A Delsarte–Yudin test of orthogonal simplices with 2 and 3 vertices as a ground state of 1/(r² + 2) on S²

N = 5 classical particles lie on the unit sphere in ℝ³, and r is the chord between two. The energy E sums 1/(r² + 2) over all 10 pairs, and E₀ is its minimum. The candidate is the vertices of regular simplices of 2 and 3 points, centred at 0 in mutually orthogonal subspaces.

Bounds are rounded outwards (lower ones down, upper ones up). Unlike other decimals, differences from a bound (also as percentages) use its printed value.

The simplices contain 1 pair with inner product −1 and 3 pairs with inner product −1/2, and the other 6 pairs are orthogonal.

With t = x·y = 1 − r²/2, a pair has f(t) = 1/(4 − 2t). The zonal polynomials of S² are P₁ = t, P₂ = (3t² − 1)/2, P₃ = (5t³ − 3t)/2, P₄ = (35t⁴ − 30t² + 3)/8, … Decimals are calculated from unrounded values, and then rounded.
t | partners n (mean) | f | P₂ | P₃ | P₄
−1 | 2/5 | 1/6 | 1 | −1 | 1
−1/2 | 6/5 | 1/5 | −1/8 | 7/16 | −37/128
0 | 12/5 | 1/4 | −1/2 | 0 | 3/8
So E/N = ½ Σ n f = 34/75. The candidate's structure factors S_k = 1 + Σ n P_k are S₁ = 0, S₂ = 1/20, S₃ = 9/8, S₄ = 125/64, so it's a 1-design. Any configuration's S_k are sums of squares, and for h = Σ c_k P_k,
2E/N = 5c₀ − h(1) + Σ n (f − h) + Σ_(k≥1) c_k S_k.
A bound needs h ≤ f and c₁, c₂, … ≥ 0.

Interpolating f at its own −1, −1/2, −1/2, 0, 0 gives Newton coefficients 1/6, 1/15, 2/75, 1/75, 1/150, and h = 2447/9000 + (141/1000) P₁ + (283/6300) P₂ + (4/375) P₃ + (4/2625) P₄. It proves E₀/N ≥ 0.44472, and misses the candidate by (c₂S₂ + c₃S₃ + c₄S₄)/2 ≈ 0.00861.

In an ideal 2-design, the 4 partners would have Σt = −1, Σt² = 2/3. Radau quadrature puts them at −1 and the root of 9t + 1, with weights 0.63, 3.38. The divided differences of f at −1, −1/9, −1/9 are
order 0: 1/6, 9/38, 9/38
order 1: 3/38, 81/722
order 2: 27/722
Newton's products expand as
t + 1 = 1 + P₁
(t + 1)(t + 1/9) = 4/9 + (10/9) P₁ + (2/3) P₂
So h = 284/1083 + (87/722) P₁ + (9/361) P₂. The slack f − h = (27/722)(t + 1)(t + 1/9)²/(2 − t) is nonnegative on [−1, 1). Hence E₀/N ≥ (5c₀ − h(1))/2 = (5 × 284/1083 − 883/2166)/2, and
0.45175 ≤ E₀/N ≤ 0.45334.

These bounds differ by 0.00159, which is 1.7% of the 0.0960 saved over random positions. Of the slack, 43.0% comes from t = −1/2, 17.5% from t = 0 and 39.5% from S₂. The best of 100 numerical descents has the candidate's energy, to 0.01% of the gap, so its optimality is left open here.

Lower degrees give 0.4444 (degree 1, contacts at −0.25).